Delsarte–Yudin and Cohn–Woo three-point bounds for 15 particles on the sphere S³ with the Riesz repulsion 1/r^(3/2)

N = 15 classical particles lie on the unit sphere in ℝ⁴, and r is the chord between two. The energy E sums 1/r^(3/2) over all 105 pairs, and E₀ is its minimum.

Bounds are rounded outwards (lower ones down, upper ones up). The percentages that pairs and triples leave or close come from the printed bounds.

With t = x·y = 1 − r²/2, a pair has f(t) = 1/(2 − 2t)^(3/4). The zonal polynomials of S³ are P₁ = t, P₂ = (4t² − 1)/3, P₃ = 2t³ − t, P₄ = (16t⁴ − 12t² + 1)/5, P₅ = (16t⁵ − 16t³ + 3t)/3, … By the addition theorem, each structure factor S_k = 1 + (2/15) Σ_pairs P_k(t) is a sum of squares. For h = Σ c_k P_k,
E = 112.5 c₀ − 7.5 h(1) + Σ_pairs (f − h) + 7.5 Σ_(k≥1) c_k S_k,
so E₀ ≥ 112.5 c₀ − 7.5 h(1) if h ≤ f and c₁, c₂, … ≥ 0.

Where should h touch f? The uniform moments are ⟨t^j⟩ = 0, 1/4, 0, 1/8, 0, … If S₁ to S_m vanished, a particle's 14 partners would have Σ t^j = 15⟨t^j⟩ − 1 = −1, 11/4, −1, 7/8, −1, … up to j = m. Rule m, the Gauss or Radau quadrature for these sums, puts w partners at each root t of a polynomial. As f's derivatives are nonnegative, its Hermite interpolant there is an h ≤ f. Each has c_k ≥ 0, and proves E₀ ≥ 7.5 Σ w f. The last column is the rule's own 1 + Σ w P_(m+1)(t), which no real configuration can make negative. All entries are calculated from the unrounded t and w.
m | polynomial | t (w) | f(t) | lower bound | S_(m+1)
1 | 14t + 1 | −1/14 (14) | 0.5646 | 59.28 | −3.6
2 | (t + 1)(52t − 7) | −1 (2.54), 0.135 (11.46) | 0.3536, 0.6627 | 63.68 | −3.0
3 | 40t² + 12t − 7 | −0.594 (5.76), 0.294 (8.24) | 0.4191, 0.7723 | 65.828 | −0.30
4 | (t + 1)(42t² + 10t − 7) | −1 (0.3), −0.544 (5.76), 0.306 (7.94) | 0.3536, 0.4292, 0.7822 | 65.9284 | 2.4
At m = 5, 2t³ + 12t² + 3t − 2 has a root outside (−1, 1). Rule 4 has S₆ = 2.6, S₇ = −0.79, S₈ = 0.77, S₉ = 1.1, S₁₀ = 1.4. Imposing S_k ≥ 0 up to k = 18 gives 65.9421.

For an explicit h of degree 4, round the nodes to −1, −0.5, −0.5, 0.3, 0.3 (doubled where h is tangent). Calculated unrounded and shown to 6 decimals, f's divided differences are
order 0: 0.353553, 0.438691, 0.438691, 0.77697, 0.77697
order 1: 0.170276, 0.219346, 0.422848, 0.832467
order 2: 0.09814, 0.254378, 0.512025
order 3: 0.120183, 0.322059
order 4: 0.155289
h = 0.353553 + 0.170276(t + 1) + 0.09814(t + 1)(t + 0.5) + 0.120183(t + 1)(t + 0.5)² + 0.155289(t + 1)(t + 0.5)²(t − 0.3)
= 0.591298 + 0.448303t + 0.439444t² + 0.384174t³ + 0.155289t⁴
= 0.72057 + 0.64039 P₁ + 0.416933 P₂ + 0.192087 P₃ + 0.048528 P₄.
Here f − h = (t + 1)(t + 0.5)²(t − 0.3)² f⁽⁵⁾(ξ)/120 ≥ 0, h(1) = 2.018508 and E₀ ≥ 65.925.

Could real particles follow rule 4? Call its shells A, B, C. The polynomials ℓ_a = Σ ℓ_ak P_k that are 1 on shell a and 0 on the others are 0.14 + 0.4 P₁ + 1.26 P₂, 0.145 − 1.7901 P₁ − 1.9351 P₂, 0.715 + 1.3901 P₁ + 0.6751 P₂. Sums of their products would be uniform averages, so a pair in shell c, at t, would carry 15 Σ ℓ_ak ℓ_bk P_k(t)/n_k − ℓ_a(1)δ_bc − ℓ_b(1)δ_ac triangles with the other sides a and b, where n_k = 1, 4, 9 counts harmonics. The table uses the unrounded t and ℓ, and takes each triangle on one of its sides.
ab on c | Gram determinant | count
AA on A | −4 | −1.26
AB on A | −2.385 | 2.506
AC on A | −0.481 | −1.946
BB on A | −1.185 | −5.46
BC on A | −0.057 | 8.709
CC on A | −0.375 | 1.181
BB on B | −0.211 | 1.32
BC on B | 0.495 | 3.72
CC on B | 0.414 | 3.771
CC on C | 0.776 | 4.168
The count is negative for AA on A, AC on A and BB on A. The count is positive, although a negative determinant forbids the triangle, for AB on A, BC on A, CC on A and BB on B.

For three distinct particles x, y, z let u = x·y, v = x·z, p = y·z − uv and q = (1 − u²)(1 − v²). The zonal polynomials of the azimuths about x become Q₀ = 1, Q₁ = p, Q₂ = (3p² − q)/2, Q₃ = (5p³ − 3pq)/2, Q₄ = (35p⁴ − 30p²q + 3q²)/8, Q₅ = (63p⁵ − 70p³q + 15pq²)/8, … Averaged over triples, M_k[i, j] = 13⟨u^i v^j Q_k⟩ + ⟨u^(i+j) (1 − u²)^k⟩ is positive semidefinite, by the same addition theorem, and the Gram determinant requires q ≥ p². A semidefinite program adds this up to total degree D, and interval arithmetic verifies its bound.
D | moments | nearest shells t (w) with w > 0.06, uncertified | lower bound | seconds
8 | 40 | −0.77 (1.5), −0.48 (4.6), 0.3 (6.6), 0.36 (1.2) | 65.9608 | 0.2
10 | 66 | −0.75 (1.6), −0.5 (4.2), 0.02 (0.8), 0.32 (7.2), 0.48 (0.2) | 65.9938 | 0.8
12 | 101 | −0.74 (1.7), −0.54 (3.5), −0.28 (0.8), 0.12 (1.4), 0.33 (6.6) | 66.0042 | 2.0
14 | 146 | …, −0.47 (2.6), −0.06 (0.7), 0.18 (1.4), 0.33 (6.1), 0.43 (0.1) | 66.01309 | 3.6
16 | 203 | …, −0.51 (3.2), −0.29 (0.3), 0.002 (1), 0.27 (3.2), 0.36 (4) | 66.01577 | 22

The best of 1000 numerical descents has, numerically, 2 kinds of site (9 + 6). Its pairs lie at t = −0.707 (×18), −1/2 (×24), 0 (×9), 1/4 (×18), 0.354 (×36), where f = 0.3981, 0.4387, 0.5946, 0.7378, 0.8248 (at the unrounded t). Its verified energy gives 66.01577 ≤ E₀ ≤ 66.01806. Random positions average 90.61, so the correlation energy (the amount that the upper bound saves) is 24.59. Pairs alone leave 0.31% of the correlation energy. Triples close 24.6% of that at D = 8, 68.1% at D = 10, 81.8% at D = 12, 93.5% at D = 14 and 97.0% at D = 16, leaving 0.0093%.

At D = 10 the gain over pairs (uncertified) falls to 92% without q ≥ p², 91% without M₀, 19% without M₁, 43% without M₂ and 91% without M₃. It stays above 95% without any one of M₄ and M₅. At D = 16, S₁ to S₈ are 0, 0, 0.0038, 0.035, 2.6, 1.7, 0.16, 0.59 in the relaxed optimum (where 0 means under 10⁻⁴) and 0, 0, 0.0022, 0.030, 2.7, 1.6, 0.16, 0.66 in the trial. On the trial, the certificate's slack comes from penalized triangles (32%), M₂ (31%), M₄ (22%), M₃ (12%) and smaller terms (3%). No pair's slack can exceed the gap, so interval bounds on it show that a ground state has every r ≥ 0.64.